Ground-state bootstrap of two coupled Kerr oscillators with two-photon driving

Bosonic modes a and b have, with no cut-off on the number of quanta,
  H = a†²a² + 2a†a − 3(a†² + a²) + 0.5b†²b² − b†b − 0.25(b†² + b²) − 2(a†b + b†a).
Bound its lowest eigenvalue E₀ on both sides.

Bounds, including derived ones, are rounded outwards (lower ones down, upper ones up). Widths and growth factors come from the printed numbers, and keep two significant digits.

Means are taken in a ground state, averaged over (a, b) → (−a, −b) and complex conjugation, so they are real. The equations of motion are
  [a, H] = 2a†a² − 6a† + 2a − 2b
  [b, H] = b†b² − 2a − 0.5b† − b
Stationarity, ⟨[O, H]⟩ = 0, gives
  O = a²: 4⟨a†a³⟩ + 6⟨a²⟩ − 12⟨a†a⟩ − 4⟨ab⟩ − 6 = 0
  O = a†b: −2⟨a†b†a²⟩ + ⟨b†²ab⟩ − 2⟨a†a⟩ + 5.5⟨ab⟩ − 3⟨b†a⟩ + 2⟨b†b⟩ = 0
  O = ab: 2⟨a†a²b⟩ + ⟨b†ab²⟩ − 2⟨a²⟩ + ⟨ab⟩ − 6.5⟨b†a⟩ − 2⟨b²⟩ = 0
  O = b²: 2⟨b†b³⟩ − 4⟨ab⟩ − ⟨b²⟩ − ⟨b†b⟩ − 0.5 = 0
No operator lowers the ground energy, so ⟨O†[H, O]⟩ ≥ 0:
  O = a: −2⟨a†²a²⟩ + 6⟨a²⟩ − 2⟨a†a⟩ + 2⟨b†a⟩ ≥ 0
  O = a†: 2⟨a†²a²⟩ − 6⟨a²⟩ + 6⟨a†a⟩ − 2⟨b†a⟩ + 2 ≥ 0
  O = b: −⟨b†²b²⟩ + 2⟨b†a⟩ + 0.5⟨b²⟩ + ⟨b†b⟩ ≥ 0
  O = b†: ⟨b†²b²⟩ − 2⟨b†a⟩ − 0.5⟨b²⟩ + ⟨b†b⟩ − 1 ≥ 0
  O = a†a: 12⟨a²⟩ + 2⟨b†a⟩ ≥ 0
  O = a†b: 2⟨a†²b†a²b⟩ − ⟨a†b†²ab²⟩ + 2⟨a†b†a²⟩ − 6⟨b†a²b⟩ + 0.5⟨a†ab²⟩ + 7⟨a†b†ab⟩ − 2⟨b†²ab⟩ − ⟨b†²b²⟩ + 2⟨b†a⟩ + 0.5⟨b²⟩ + 3⟨b†b⟩ ≥ 0

By themselves, squares O†O with O above degree 2 add nothing, since their leading terms can't cancel. They count in the rows that impose both ⟨O†O⟩ ≥ 0 and ⟨O†[H, O]⟩ ≥ 0. The table has the least and greatest ⟨H⟩ that the constraints allow, for all O up to a degree, from exactly checked semidefinite duals. The width between them is relative to 0.437, the best upper bound's gain over the best coherent state, whose energy is about −15.099.

constraints | free moments | lower | upper | width | seconds
squares only | 25 | −15.615 | none | — | 0.02
both, degree 2 | 35 | −15.614 | −4.956 | 24 | 0.07
both, degree 3 | 76 | −15.5378 | −15.505 | 0.075 | 0.6
both, degree 4 | 138 | −15.536463 | −15.53629 | 4.0×10⁻⁴ | 5
both, degree 5 | 225 | −15.536446893 | −15.5364407 | 1.4×10⁻⁵ | 40

A trial state with 30 oscillator states a mode gives E₀ ≤ −15.536446892. With constraints left out at degree 4, each bound's distance from the opposite end of the best interval, [−15.536446893, −15.536446892], grows by the factor in brackets:

restriction | lower | upper
O above degree 2 only annihilates | −15.550 (×840) | −15.113 (×2700)
O above degree 2 has at most one creation operator | −15.53675 (×19) | −15.5280 (×54)
no O above degree 2 mixes modes | −15.5389 (×150) | −15.331 (×1300)
⟨O†[H, O]⟩ ≥ 0 only to degree 3, stationarity kept | −15.536464 (×1.1) | −15.53618 (×1.7)
⟨O†O⟩ only to degree 3 | −15.53660 (×9.5) | −15.5353 (×7.3)

With ⟨H⟩ at most the trial state's energy, the constraints bound other means, beside uncertified values.

mean of | certified at degree 4 | an optimum with squares only
a†a | [3.07636, 3.07647] | 3.08
b†b | [3.60424, 3.60442] | 3.62
a†²a² | [9.40304, 9.40328] | 9.36
a†² + a² | [6.12734, 6.12742] | 6.11
a†b + b†a | [6.58529, 6.58555] | 6.61
a†b† + ab | [6.48853, 6.48867] | 6.46
a†b†ab | [10.91417, 10.91473] | 10.88

The best coherent state, rounded to a = 1.7 and b = 1.8, gives E₀ ≤ −15.059. The ratio ⟨a†²a²⟩/⟨a†a⟩² is in [0.9934, 0.9936], so the number distribution is narrower than Poisson's. The covariance of a†a and b†b is negative, in [−0.1748, −0.1732].